He₂³⁺ along a magnetic field of 2.4e10 T

Nuclei of charges 2 and 2 are fixed on the z axis at −0.045 and 0.045, at distances r₁ and r₂ from the electron. In atomic units the nonrelativistic electron has H = ½(p + A)² − 50000 − 2/r₁ − 2/r₂, with A = 50000(−y, x, 0), so B = 100000, and the lowest Landau level is at 0. In the 3D continuum, enclose E, the second level with L_z = −2.

Bounds, including those on constants and percentages, are rounded outwards (lower ones down, upper ones up), as are the least and greatest depths. Gaps and percentages come from the printed numbers.

The Landau level n costs 100000n. Let Vₙ(z) be the attraction's element between levels 0 and n. A unit charge at the origin has V₀ = √50000·[(3 − 4ζ² + 4ζ⁴)g + 6ζ − 4ζ³]/8, with ζ = √50000·|z| and g = √π exp(ζ²) erfc ζ. That peaks at (3/8)√(50000π) ≤ 148.7, where (Vₙ/V₀)² = 1/12, 3/128 and 5/512 for n = 1, 2, 3, and falls as 1/|z| − 0.00003/|z|³. On n ≥ 1, a computed matrix norm gives 1/r ≤ 0.53n√B, so the attraction uses at most 4·0.53/√100000 ≤ 0.0068 of those levels' cost. Completing the square on them puts E between the second levels of the 1D wells V₀ (of all the nuclei) and
  W = V₀ + Y/0.9932,  Y = Σ Vₙχₙ over all n ≥ 1.
Freezing z gives χₙ = Vₙ/(100000n), and Schur's test allows the smoothed χₙ = (100000n + ½p_z²)⁻¹Vₙ. The table's Y is summed from unrounded Vₙ.
z | axial attraction | V₀ | V₁ | V₂ | frozen Y | smoothed Y
0 | 88.9 | 87.6 | 0.718 | 0.014 | 5.2e-6 | 5.3e-6
0.045 | ∞ | 319 | 85.9 | 46 | 0.089 | 0.073
0.047 | 1020 | 302 | 72.7 | 35 | 0.061 | 0.054
0.049 | 521 | 268 | 51.1 | 20 | 0.029 | 0.029
0.053 | 270 | 205 | 22.9 | 5.8 | 0.0054 | 0.0063
0.061 | 144 | 132 | 5.79 | 0.65 | 3.4e-4 | 4.0e-4
0.085 | 65.4 | 64.5 | 0.519 | 0.012 | 2.7e-6 | 2.8e-6
0.205 | 20.5 | 20.5 | 0.0106 | 1.5e-5 | 1.1e-9 | 1.1e-9

The nodes of u″ = −q²u, q² = 2(depth + ε), count the levels below ε. Take ε = −24.4 with the frozen W's greatest depth in each step, and ε = −5.4 with V₀'s least. Start from u(0) = 0, by symmetry, and carry q and u′/u unrounded.
z | greatest | q | final u′/u | least | q | final u′/u
0 to 0.036 | 197 | 18.6 | 23.5 | 87.6 | 12.8 | 25.8
0.036 to 0.046 | 320 | 24.3 | 14.1 | 196 | 19.5 | 17.4
0.046 to 0.053 | 315 | 24.1 | 9.08 | 204 | 19.9 | 13.0
0.053 to 0.062 | 205 | 19.0 | 5.36 | 125 | 15.5 | 9.68
0.062 to 0.08 | 127 | 14.3 | 1.44 | 71.6 | 11.5 | 6.17
0.08 to 0.1 | 71.9 | 9.75 | −0.473 | 49.7 | 9.41 | 3.89
0.1 to 0.13 | 49.9 | 7.14 | −2.06 | 34.8 | 7.67 | 1.87
0.13 to 0.17 | 35 | 4.60 | −3.18 | 25.2 | 6.29 | 0.238
0.17 to 0.23 | 25.4 | 1.41 | −4.08 | 18 | 5.02 | −1.30
0.23 to 0.35 | 18.1 | 3.55i | −4.93 | 11.6 | 3.52 | −3.46
Beyond 0.35 the depths 11.7 and 0 add a node if u′/u < −5.04 and −3.29. With 0 and 1 nodes in z > 0, −24.4 ≤ E ≤ −5.4.

With fine steps, and χ₁ to χ_N smoothed and used in the trial f(z)(|0⟩ + Σχₙ|n⟩):
N | lower | upper | gap/binding | seconds
0 | −13.5098 | −13.5065 | 0.024% | 0.7
1 | −13.5097 | −13.5073 | 0.018% | 0.6
3 | −13.5097 | −13.5074 | 0.017% | 0.7
10 | −13.5097 | −13.5074 | 0.017% | 0.6
Relative gaps use the electron's binding energy at the best upper bound, 13.5074, or about 368 eV. The adiabatic approximation, which keeps V₀ alone, has its level between −13.5088 and −13.5065. So the fine steps account for a gap of at most 0.018%, and that approximation misses at most 0.024% of the binding.

The adiabatic state has ⟨V₀⟩ ≈ 36.0 and √⟨z²⟩ ≈ 0.282 (uncertified), and rms distance from the axis √(6/100000) ≈ 0.00775.

At spacing R the nuclei repel with 4/R:
R | E from | to | total from | to
0.0225 | −8.142 | −8.140 | 169.635 | 169.638
0.045 | −8.891 | −8.888 | 79.997 | 80.001
0.0675 | −10.520 | −10.517 | 48.739 | 48.743
0.09 | −13.510 | −13.507 | 30.934 | 30.938
0.135 | −23.313 | −23.309 | 6.316 | 6.321
0.18 | −33.414 | −33.409 | −11.192 | −11.186
0.36 | −49.778 | −49.773 | −38.667 | −38.661
These points don't bracket a minimum. A lone He⁺ with L_z = −2 has its lowest level between −48.646 and −48.641, below every total here.